A donor in a parabolic well and a parallel magnetic field

The confinement has ω_x = 0.5, and B = 1 lies along z. In effective atomic units and without spin, H = ½(p + A)² + 0.125x² − 1/r, with A = (0, x, 0). Enclose E, the second level with even parity under (x, y) → (−x, −y) and even parity under z → −z, in the 3D continuum.

Bounds, including intermediate ones, are rounded outwards (lower ones down, upper ones up). Gaps and percentages come from the printed numbers.

Expanded, H = H₀ − 1/r with H₀ = ½p² + 0.625x² + x p_y. Its normal modes have Ω⁴ − 1.25Ω² = 0, or Ω = 0 and 1.118, and motion along z is free. So its spectrum in the sector starts at E₀ ≈ 0.5590.

Giving 0.095p² to the attraction puts its level n = 2 at −0.125/0.19. Then H₀ − 0.095p² has Ω⁴ − 1.0125Ω² = 0, or Ω = 0 and 1.0062, so it's at least 0.5031. Together, E ≥ −0.1548.

To prove E ≥ ε, show that H − ε has at most one negative eigenvalue. For a share t of the kinetic energy, write H − ε = [t(p² + λ²)/2 − 1/r] + W. The bracket is diagonal in the Sturmians, which are Coulomb functions with the common exponent λ and ⟨1/r⟩ = 1. Its entries are tλn − 1, with n = radial nodes + ℓ + 1, so only the first few are negative. If W ≥ 0, then W ≥ WP(PWP)⁻¹PW for any projector P (Aronszajn), and with P on a few Sturmians that leaves a finite matrix. For one function φ, with w = ⟨s, Wφ⟩ on each Sturmian s, the determinant changes sign, so that one negative eigenvalue is lifted, if ⟨φ, Wφ⟩ + Σw²/(tλn − 1) < 0. Sturmians left out of a table have w = 0.

Take t = 0.19, λ = 2 and ε = 0.12. Then H₀ − 0.095p² has Ω⁴ − 1.0125Ω² = 0, or Ω = 0 and 1.00623, so it's at least 0.50311. That is at least ε + tλ²/2 = 0.5, so W ≥ 0. For the single Sturmian φ with nℓ, m = 2s, 0,
  Wφ = [3.24/r − 2.12 + 0.625x² + x p_y]φ.
The table has each operator's element between s and φ at λ = 1. By scaling, w is their sum with the weights −2.12/2 = −1.06, 0.625/2³ = 0.078125 and 1/2 = 0.5, plus 3.24 for s = φ.
s (nℓ, m) | overlap | x² | x p_y | w | tλn − 1 | w²/(tλn − 1)
1s, 0 | −√2/2 | −3√2/2 | 0 | 0.5838 | −0.62 | −0.5497
2s, 0 | 2 | 7 | 0 | 1.667 | −0.24 | −11.58
3s, 0 | −√6/2 | −4√6 | 0 | 0.5328 | 0.14 | 2.028
3d, 2 | 0 | −15√2/4 | −√2/2 | −0.7679 | 0.14 | 4.212
3d, 0 | 0 | 5√3/2 | 0 | 0.3383 | 0.14 | 0.8175
3d, −2 | 0 | −15√2/4 | √2/2 | −0.06077 | 0.14 | 0.02638
4s, 0 | 0 | 9√2/2 | 0 | 0.4972 | 0.52 | 0.4754
4d, 2 | 0 | 3√3 | √3/2 | 0.8390 | 0.52 | 1.354
4d, 0 | 0 | −3√2 | 0 | −0.3315 | 0.52 | 0.2113
4d, −2 | 0 | 3√3 | −√3/2 | −0.02706 | 0.52 | 0.0014
5s, 0 | 0 | −√10/2 | 0 | −0.1235 | 0.9 | 0.01695
5d, 2 | 0 | −√42/4 | 0 | −0.1266 | 0.9 | 0.01781
5d, 0 | 0 | √7/2 | 0 | 0.1033 | 0.9 | 0.012
5d, −2 | 0 | −√42/4 | 0 | −0.1266 | 0.9 | 0.01781
The last column and ⟨φ, Wφ⟩ = 1.667 add up to −1.3 < 0. That lifts one of the two negative eigenvalues, so E ≥ 0.12.

Now P takes all Sturmians with n ≤ N. The upper bound is Rayleigh–Ritz's in the same shells, with its own λ, and both are checked in interval arithmetic.
N | functions | λ | t | lower | upper | gap/binding | seconds, given λ
2 | 2 | 1.8 | 0.191 | 0.19 | 1.9 | 7.0 | 0.02
3 | 6 | 1.7 | 0.19 | 0.228 | 0.72 | 2.0 | 0.02
5 | 19 | 1.5 | 0.2 | 0.274 | 0.45 | 0.73 | 0.02
7 | 44 | 1.5 | 0.19 | 0.283 | 0.366 | 0.34 | 0.02
10 | 110 | 1.5 | 0.184 | 0.297 | 0.331 | 0.14 | 0.09
14 | 280 | 1.5 | 0.177 | 0.305 | 0.3184 | 0.055 | 0.6
17 | 489 | 3 | 0.051 | 0.3119 | 0.3163 | 0.018 | 1
With E₀ ≈ 0.55902, the binding energy obeys 0.2427 ≤ E₀ − E ≤ 0.2472, and relative gaps use its lower end. The earlier lower bounds fall short of the best upper one by 194% (shared kinetic energy) and 81% (one-function projection).

Keeping only the lowest angular momenta, at N = 14 and the same λ, with t searched afresh:
max ℓ | its weight in ψ at N = 17 (uncertified) | lower | upper
0 | 0.3385 | none found | 1.446
2 | 0.5198 | 0.274 | 0.52
4 | 0.1026 | 0.289 | 0.390
6 | 0.0275 | 0.297 | 0.347
8 | 0.0081 | 0.303 | 0.330

The best Ritz function's moments (uncertified) are ⟨1/r⟩ ≈ 0.374, ⟨x²⟩ ≈ 0.822, ⟨y²⟩ ≈ 6.72, ⟨z²⟩ ≈ 3.98 and ⟨L_z⟩ ≈ −0.234.

Other levels, bounded the same way:
sector | level | lower | upper | level − E ≥ | ≤
even m, odd in z | 1 | 0.3145 | 0.3224 | −0.0018 | 0.0105
odd m, even in z | 1 | 0.1844 | 0.1857 | −0.1319 | −0.1262
even m, even in z | 1 | −0.27198 | −0.27194 | −0.58828 | −0.58384